Anticommuting sets for the XY model in a field on an infinite two-leg ladder

Each site has a spin ½ with Pauli matrices X, Y, Z, and a string is a product of these. H is the sum of h over all shifts of the site numbers by multiples of 2. Enclose the ground-state energy per cell, e₀, for
  (a) h = −X₁X₂ − 2X₁X₃ − 2X₂X₄ − Y₁Y₂ − Y₁Y₃ − Y₂Y₄ − Z₁ − Z₂
  (b) h = 4X₁X₂ + 4X₁X₃ + 4X₂X₄ + 4Y₁Y₂ + 2Y₁Y₃ + 2Y₂Y₄ − Z₁ − Z₂
  (c) h = X₁X₂ + 2X₁X₃ + 4X₂X₄ + 4Y₁Y₂ + Y₁Y₃ + Y₂Y₄ − 2Z₁ − 4Z₂

Bounds are rounded outwards (lower ones down, upper ones up). Percentages come from the rounded numbers as printed.

(a) Giving each term its own lowest eigenvalue, e₀ ≥ −10. After averaging the state over shifts, a string and its shifts have the same mean. These terms anticommute:
  X₁X₂ with Y₁Y₃, Y₂Y₄, Z₁, Z₂
  X₁X₃ with Y₁Y₂, Z₁, Y₃Y₄, Y₃Y₅, Z₃
  X₂X₄ with Y₁Y₂, Z₂, Y₃Y₄, Y₄Y₆, Z₄
  Y₁Y₂ with Z₁, Z₂
  Y₁Y₃ with Z₁, X₃X₄, X₃X₅, Z₃
  Y₂Y₄ with Z₂, X₃X₄, X₄X₆, Z₄
A sum Σ aP of mutually anticommuting strings squares to Σ a², so it is at least −√(Σ a²). Splitting the terms into such groups,
  −Z₁ − Y₁Y₂ − 2X₁X₃ ≥ −√(1 + 1 + 4) = −√6
  −X₁X₂ − Y₁Y₃ ≥ −√(1 + 1) = −√2
  −Z₄ − Y₂Y₄ − 2X₄X₆ ≥ −√(1 + 1 + 4) = −√6
and e₀ ≥ −√2 − 2√6 ≥ −6.3132.

Putting a = ⟨P⟩ gives Σ⟨P⟩² ≤ 1 on any such set. These inequalities can be added with weights, even where the sets overlap. The weighted sets
  3 × {X₁X₃, Y₁Y₂, Z₁}
  2 × {X₁X₂, Y₁Y₃, Z₁}
  3 × {X₂X₄, Y₁Y₂, Z₂}
  2 × {X₁X₂, Y₂Y₄, Z₂}
  4 × {Y₁Y₃, X₃X₅, Z₃}
  4 × {Y₂Y₄, X₄X₆, Z₄}
add up to 4⟨X₁X₂⟩² + 7⟨X₁X₃⟩² + 7⟨X₂X₄⟩² + 6⟨Y₁Y₂⟩² + 6⟨Y₁Y₃⟩² + 6⟨Y₂Y₄⟩² + 9⟨Z₁⟩² + 9⟨Z₂⟩² ≤ 18. By Cauchy–Schwarz, with each squared coupling divided by its coefficient in that sum,
  ⟨h⟩² ≤ 18·(1/4 + 4/7 + 4/7 + 1/6 + 1/6 + 1/6 + 1/9 + 1/9) = 533/14,
so e₀ ≥ −6.1703.

For an upper bound, take the state (unnormalized, with Z = 1 on ↑), repeated every two sites:
  7|↑↑⟩ + 6|↑↓⟩ + 6|↓↑⟩ + 4|↓↓⟩ on sites 1 and 2, with ⟨X₁⟩ = ⟨X₂⟩ = 132/137, ⟨Y₁⟩ = ⟨Y₂⟩ = 0, ⟨Z₁⟩ = ⟨Z₂⟩ = 33/137, ⟨X₁X₂⟩ = 128/137, ⟨Y₁Y₂⟩ = 16/137
A term's mean is the product of its parts' means in the blocks. This gives ⟨h⟩ = −128/137 − 2·(132/137)·(132/137) − 2·(132/137)·(132/137) − 16/137 − 33/137 − 33/137 ≤ −5.2462.

Hence −6.1703 ≤ e₀ ≤ −5.2462, a gap of 18% of the trial energy's depth below the spectrum's mean (at 0). A ring of 12 sites gives −5.416 (uncertified).

(b) Term by term, e₀ ≥ −22. Grouping the terms,
  −Z₁ + 4Y₁Y₂ + 4X₁X₃ ≥ −√(1 + 16 + 16) = −√33
  4X₁X₂ + 2Y₁Y₃ ≥ −√(16 + 4) = −2√5
  −Z₄ + 2Y₂Y₄ + 4X₄X₆ ≥ −√(1 + 4 + 16) = −√21
and e₀ ≥ −2√5 − √21 − √33 ≥ −14.7993.

The weighted sets
  3 × {X₁X₃, Y₁Y₂, Z₁}
  2 × {X₁X₂, Y₁Y₃, Z₁}
  3 × {X₂X₄, Y₁Y₂, Z₂}
  2 × {X₁X₂, Y₂Y₄, Z₂}
  1 × {Y₁Y₃, X₃X₅, Z₃}
  1 × {Y₂Y₄, X₄X₆, Z₄}
add up to 4⟨X₁X₂⟩² + 4⟨X₁X₃⟩² + 4⟨X₂X₄⟩² + 6⟨Y₁Y₂⟩² + 3⟨Y₁Y₃⟩² + 3⟨Y₂Y₄⟩² + 6⟨Z₁⟩² + 6⟨Z₂⟩² ≤ 12. By Cauchy–Schwarz,
  ⟨h⟩² ≤ 12·(16/4 + 16/4 + 16/4 + 16/6 + 4/3 + 4/3 + 1/6 + 1/6) = 212,
so e₀ ≥ −2√53 ≥ −14.5603.

For an upper bound, take the uniform mixture with X₁X₂ = X₁X₃ = −1, repeated every two sites. Only products of the fixed strings have nonzero means, so ⟨X₂X₄⟩ = −1, ⟨Y₁Y₂⟩ = ⟨Y₁Y₃⟩ = ⟨Y₂Y₄⟩ = ⟨Z₁⟩ = ⟨Z₂⟩ = 0. This gives ⟨h⟩ = 4·(−1) + 4·(−1) + 4·(−1) = −12.

Hence −14.5603 ≤ e₀ ≤ −12, a gap of 21% of the trial energy's depth below the spectrum's mean (at 0). A ring of 12 sites gives −12.895.

(c) Term by term, e₀ ≥ −19. Grouping the terms,
  X₁X₂ + Y₂Y₄ ≥ −√(1 + 1) = −√2
  −4Z₂ + 4Y₁Y₂ + 4X₂X₄ ≥ −√(16 + 16 + 16) = −4√3
  −2Z₃ + Y₁Y₃ + 2X₃X₅ ≥ −√(4 + 1 + 4) = −3
and e₀ ≥ −3 − √2 − 4√3 ≥ −11.3425.

The weighted sets
  3 × {X₁X₃, Y₁Y₂, Z₁}
  1 × {X₁X₂, Y₁Y₃, Z₁}
  9 × {X₂X₄, Y₁Y₂, Z₂}
  2 × {X₁X₂, Y₂Y₄, Z₂}
  2 × {Y₁Y₃, X₃X₅, Z₃}
  1 × {Y₂Y₄, X₄X₆, Z₄}
add up to 3⟨X₁X₂⟩² + 5⟨X₁X₃⟩² + 10⟨X₂X₄⟩² + 12⟨Y₁Y₂⟩² + 3⟨Y₁Y₃⟩² + 3⟨Y₂Y₄⟩² + 6⟨Z₁⟩² + 12⟨Z₂⟩² ≤ 18. By Cauchy–Schwarz,
  ⟨h⟩² ≤ 18·(1/3 + 4/5 + 16/10 + 16/12 + 1/3 + 1/3 + 4/6 + 16/12) = 606/5,
so e₀ ≥ −11.0091.

For an upper bound, start from the uniform mixture with Z₂ = 1, X₁X₃ = −1, repeated every two sites. With c = cos θ and s = sin θ, U = exp(iθG/2) has U†PU = cP + i·sPG if P anticommutes with G. Apply U, with all its repeats, in turn for
  G = X₁Y₂, c₁ = 3/5, s₁ = 4/5
  G = Y₁X₂, c₂ = 15/17, s₂ = −8/17
Only products of the fixed strings have nonzero means in the starting state, so ⟨X₁X₂⟩ = −s₁c₂ = −12/17, ⟨X₁X₃⟩ = −c₂² = −225/289, ⟨X₂X₄⟩ = −s₁² = −16/25, ⟨Y₁Y₂⟩ = c₁s₂ = −24/85, ⟨Y₁Y₃⟩ = ⟨Y₂Y₄⟩ = 0, ⟨Z₁⟩ = −s₁s₂ = 32/85, ⟨Z₂⟩ = c₁c₂ = 9/17. This gives ⟨h⟩ = −12/17 + 2·(−225/289) + 4·(−16/25) + 4·(−24/85) − 2·(32/85) − 4·(9/17) ≤ −8.8229.

Hence −11.0091 ≤ e₀ ≤ −8.8229, a gap of 25% of the trial energy's depth below the spectrum's mean (at 0). A ring of 12 sites gives −9.033.